Gap of a frustration-free condensate with 3 modes

N bosons with annihilators a, b, c have the Hamiltonian H/N, where H = B₁†B₁ + B₂†B₂ + B₃†B₃ and
B₁ = 2a² − ab
B₂ = 4ac − b²
B₃ = 2ac − bc
Bound the least nonzero level Δ as N → ∞.

All bounds are rounded outwards (lower ones down, upper ones up). The percentage width comes from the printed bounds.

H is a sum of positive terms hᵢⱼ, one for each pair of particles. On monomials in the creation operators it acts by differentiation, and is an integer matrix. Two particles: H = [[8,−2], [−4,1]] on a²,ab; H = [[20,−8,−2], [−4,2,0], [−2,0,1]] on ac,b²,bc; and H = 0 on any other pair. So a pair term has norm at most 21.808.

Upper bounds. A condensate φ on which every B vanishes has zero energy. Move one boson to an eigenvector of the weighted sum of ∇B∇Bᵀ/|φ|². That state is an eigenstate of H/N up to an error of order 1/√N, so each nonzero eigenvalue x is at least Δ. For example, by amplitudes a:b:c,
0:0:1 has [[20,−2,0], [−2,1,0], [0,0,0]], x(x² − 21x + 16) = 0, so Δ ≤ (21 − √377)/2 ≤ 0.7918.
1:2:1 has [[12,−10,8], [−10,9,−8], [8,−8,8]]/3, x(3x² − 29x + 16) = 0, so Δ ≤ (29 − √649)/6 ≤ 0.5875.

Lower bounds. H² sums products of pair terms that coincide (≥ 0), share one particle (T) or are disjoint (R ≥ 0). If T + tR ≥ κH for n particles and some fixed t, averaging over the n-subsets of N particles gives T + tR(n − 3)/(N − 3) ≥ κH(N − 2)/(n − 2). For large N the left side is at most H², so Δ ≥ κ/(n − 2). For n = 3, κ is the least generalized eigenvalue away from the zero mode. On the class of connected states on which H acts:
a³,a²b,a²c,ab²,abc,ac²,b³,b²c,bc²: H = [[24,−4,0,0,0,0,0,0,0], [−12,10,0,−4,0,0,0,0,0], [0,0,48,−8,−4,0,0,0,0], [0,−4,−8,4,0,0,0,0,0], [0,0,−8,0,22,0,−24,−4,0], [0,0,0,0,0,40,0,−8,−4], [0,0,0,0,−4,0,6,0,0], [0,0,0,0,−2,−8,0,4,0], [0,0,0,0,0,−4,0,0,2]], T = [[408,−100,0,16,0,0,0,0,0], [−300,74,32,−20,0,0,0,0,0], [0,32,1456,−240,−220,0,96,16,0], [48,−20,−240,42,24,0,0,0,0], [0,0,−440,48,170,32,−144,−20,0], [0,0,0,0,16,808,0,−176,−84], [0,0,32,0,−24,0,24,0,0], [0,0,16,0,−10,−176,0,42,16], [0,0,0,0,0,−84,0,16,10]], κ⁸ − 71κ⁷ + 1622κ⁶ − 10854κ⁵ − 48843κ⁴ + 548861κ³ − 873932κ² + 89392κ + 33728 = 0, κ = −6.401
That proves nothing.

Lower bounds on Δ as n grows. Knabe's version uses only the n-particle gap ε and the pair term's norm, and the other columns are κ/(n − 2):
n | largest matrix | gap ε of H ≥ | Knabe (ε − 21.808)/(n − 2) | t = 0 | t = 1 | t = 100 | seconds
3 | 9 | 0.6421 | none | fails (≈ −6.4) | fails (≈ −6.4) | fails (≈ −6.4) | 0.01
4 | 14 | 1.312 | none | fails (≈ −3.2) | fails (≈ −2.7) | fails (≈ −1.4) | 0.01
5 | 20 | 1.855 | none | fails (≈ −2.0) | fails (≈ −1.3) | 0.410 | 0.01
7 | 35 | 2.96 | none | fails (≈ −0.95) | fails (≈ −0.33) | 0.541 | 0.02
10 | 65 | 4.674 | none | fails (≈ −0.34) | 0.0710 | 0.564 | 0.03
15 | 135 | 7.545 | none | 0.0139 | 0.270 | 0.574 | 0.1
25 | 350 | 13.34 | none | 0.225 | 0.400 | 0.5807 | 0.8

So 0.5807 ≤ Δ ≤ 0.5875, a width of 1.2% of the upper bound. A worst state (uncertified) at n = 25, t = 100 has mean composition 18:64:18%, against 17:67:17% (100% in all before rounding) for the best condensate above.